Entropy of a four-state model with exclusions up to second neighbours on the square lattice

Each site of the infinite square lattice is in one of the states a, b, c, d. Nearest neighbours must form one of the pairs aa, ab, ac, ad, and diagonal neighbours may not form the pairs ac, bc, bd or dd, in either order. All allowed configurations have weight 1. Bound κ = lim Z^(1/N), where Z sums these weights on a rectangle of N sites with free boundaries. The entropy per site is ln κ.

Bounds are rounded outwards (lower ones down, upper ones up), and the gaps between them come from the printed numbers.

Let λₙ and μₙ be the growth factors of Z per row on an open strip and on a cylinder, with rows of n sites. Building Z column by column instead uses a matrix S that is symmetric, because the weights are mirror symmetric. Rayleigh's principle for S, with half of a strip as trial vector, gives κ^(n−m) ≥ λₙ/λₘ for odd m < n, and tr Sⁿ gives κⁿ ≤ μₙ for even n (Calkin–Wilf).

Each growth factor is the top eigenvalue of a transfer matrix T. Rows equivalent under spatial symmetry form one class, as do those joined by a slash, which continue alike. Entry (i, j) sums the weights of all rows of class j that can follow one of class i. Rows that are forbidden, or that nothing can follow, are left out.

Strip of 1, on a, b/c/d: T = [1 3; 1 0], so λ₁ = (1 + √13)/2 ≈ 2.3028.
Strip of 2, on aa, ab, ac, ad: T = [1 2 0 2; 1 1 0 0; 0 0 1 1; 1 0 1 0] has the characteristic factor x⁴ − 3x³ − 2x² + 7x − 1, so λ₂ ≈ 2.8976. Closing it changes nothing, so μ₂ = λ₂.
Strip of 3, on aaa, aab, aac, aad, aba, aca, ada, bab, bad, cac, cad, dad: T = [1 2 0 2 1 0 1 1 2 0 0 1; 1 1 0 1 1 0 0 0 0 0 0 0; 0 0 0 0 0 0 1 0 0 0 0 0; 1 1 0 1 0 0 0 0 0 0 0 0; 1 2 0 0 0 0 0 1 0 0 0 0; 0 0 0 0 0 0 0 0 0 1 2 1; 1 0 2 0 0 0 0 0 0 1 0 0; 1 0 0 0 1 0 0 0 0 0 0 0; 1 0 0 0 0 0 0 0 0 0 0 0; 0 0 0 0 0 1 1 0 0 0 0 0; 0 0 0 0 0 1 0 0 0 0 0 0; 1 0 0 0 0 1 0 0 0 0 0 0] maps (201, 106, 11, 84, 103, 14, 51, 65, 43, 14, 3, 46) to (932, 494, 51, 391, 478, 66, 237, 304, 201, 65, 14, 215), so 51/11 ≤ λ₃ ≤ 66/14. Numerically, λ₃ ≈ 4.6493.
Cylinder of 3, on aaa, aab, aad: T = [1 3 3; 1 2 0; 1 0 0] has the characteristic factor x² − 2x − 6, so μ₃ = 1 + √7 ≈ 3.6458.
Strip of 4, on aaaa, aaab, aaac, aaad, aaba, aaca, aada, abab, abad, acac, acad, adab, adac, adad, baab, baac/caad, baad, daad: T = [1 2 0 2 2 0 2 2 2 0 0 2 0 2 1 0 2 1; 1 1 0 1 2 0 1 1 1 0 0 0 0 0 0 0 0 0; 0 0 0 0 0 0 1 0 0 0 0 1 0 1 0 0 0 0; 1 1 0 1 1 0 1 0 0 0 0 0 0 0 0 0 0 0; 1 2 0 1 1 0 0 1 0 0 0 0 0 0 1 0 1 0; 0 0 0 0 0 0 0 0 0 0 0 0 1 1 0 0 0 0; 1 1 1 1 0 0 0 0 0 0 0 0 0 0 0 2 0 0; 1 1 0 0 1 0 0 1 0 0 0 0 0 0 0 0 0 0; 1 1 0 0 0 0 0 0 0 0 0 0 0 0 0 0 0 0; 0 0 0 0 0 0 0 0 0 1 1 0 1 1 0 0 0 0; 0 0 0 0 0 0 0 0 0 1 1 0 0 0 0 0 0 0; 1 0 1 0 0 0 0 0 0 0 0 0 0 0 0 0 0 0; 0 0 0 0 0 1 0 0 0 1 0 0 0 0 0 0 0 0; 1 0 1 0 0 1 0 0 0 1 0 0 0 0 0 0 0 0; 1 0 0 0 2 0 0 0 0 0 0 0 0 0 0 0 0 0; 0 0 0 0 0 0 1 0 0 0 0 0 0 0 0 0 0 0; 1 0 0 0 1 0 0 0 0 0 0 0 0 0 0 0 0 0; 1 0 0 0 0 0 0 0 0 0 0 0 0 0 0 0 0 0], so λ₄ ≈ 7.1302.
Cylinder of 4, on aaaa, aaab, aaac, aaad, abab, abad, acac, acad, adad: T = [1 4 0 4 2 4 0 0 2; 1 3 0 1 1 0 0 0 0; 0 0 0 0 0 0 0 0 1; 1 1 0 1 0 0 0 0 0; 1 2 0 0 1 0 0 0 0; 1 0 0 0 0 0 0 0 0; 0 0 0 0 0 0 1 2 1; 0 0 0 0 0 0 1 0 0; 1 0 2 0 0 0 1 0 0], so μ₄ ≈ 6.1581.

Each eigenvalue lies between a Rayleigh quotient and the largest ratio (Tv)ᵢ/vᵢ of a positive vector (Collatz–Wielandt), and what follows uses those enclosures unrounded, or the exact values. The table takes the best m, and gives the least gap so far in ln κ over the entropy, Δ ≈ 0.449 per site.
n | m | κ ≥ | κ ≤ | gap/Δ | time
2 | 1 | 1.2583 | 1.7023 | 67% | <0.01 s
3 | 1 | 1.4209 | – | 40% | <0.01 s
4 | 3 | 1.5336 | 1.5753 | 6.0% | <0.01 s
5 | 3 | 1.5557 | – | 2.8% | <0.01 s
6 | 5 | 1.5597 | 1.5670 | 1.0% | 0.02 s
7 | 5 | 1.5642 | – | 0.40% | 0.03 s
8 | 7 | 1.56470 | 1.56612 | 0.20% | 0.9 s
9 | 7 | 1.56563 | – | 0.070% | 1 s

Parity matters here: λ₃/λ₂ = 1.605 exceeds κ and μ₃^(1/3) = 1.539 is below κ. The trial vector may also weight the states a, b, c, d along each side of the strip: (3, 2, 0, 1) lifts √(λ₃/λ₁) from 1.4209 to 1.5646, and (3, 2, 0, 1) lifts √(λ₅/λ₃) from 1.55578 to 1.56585.

Altogether 1.56585 ≤ κ ≤ 1.56612, so 0.44842 ≤ ln κ ≤ 0.44861. With activities exp(∓0.05) for state a, μ₈ gives κ ≤ 1.50504 and κ ≤ 1.62995. By convexity, with κ ≥ 1.56585, its share ρ of the sites obeys 0.792 ≤ ρ ≤ 0.803.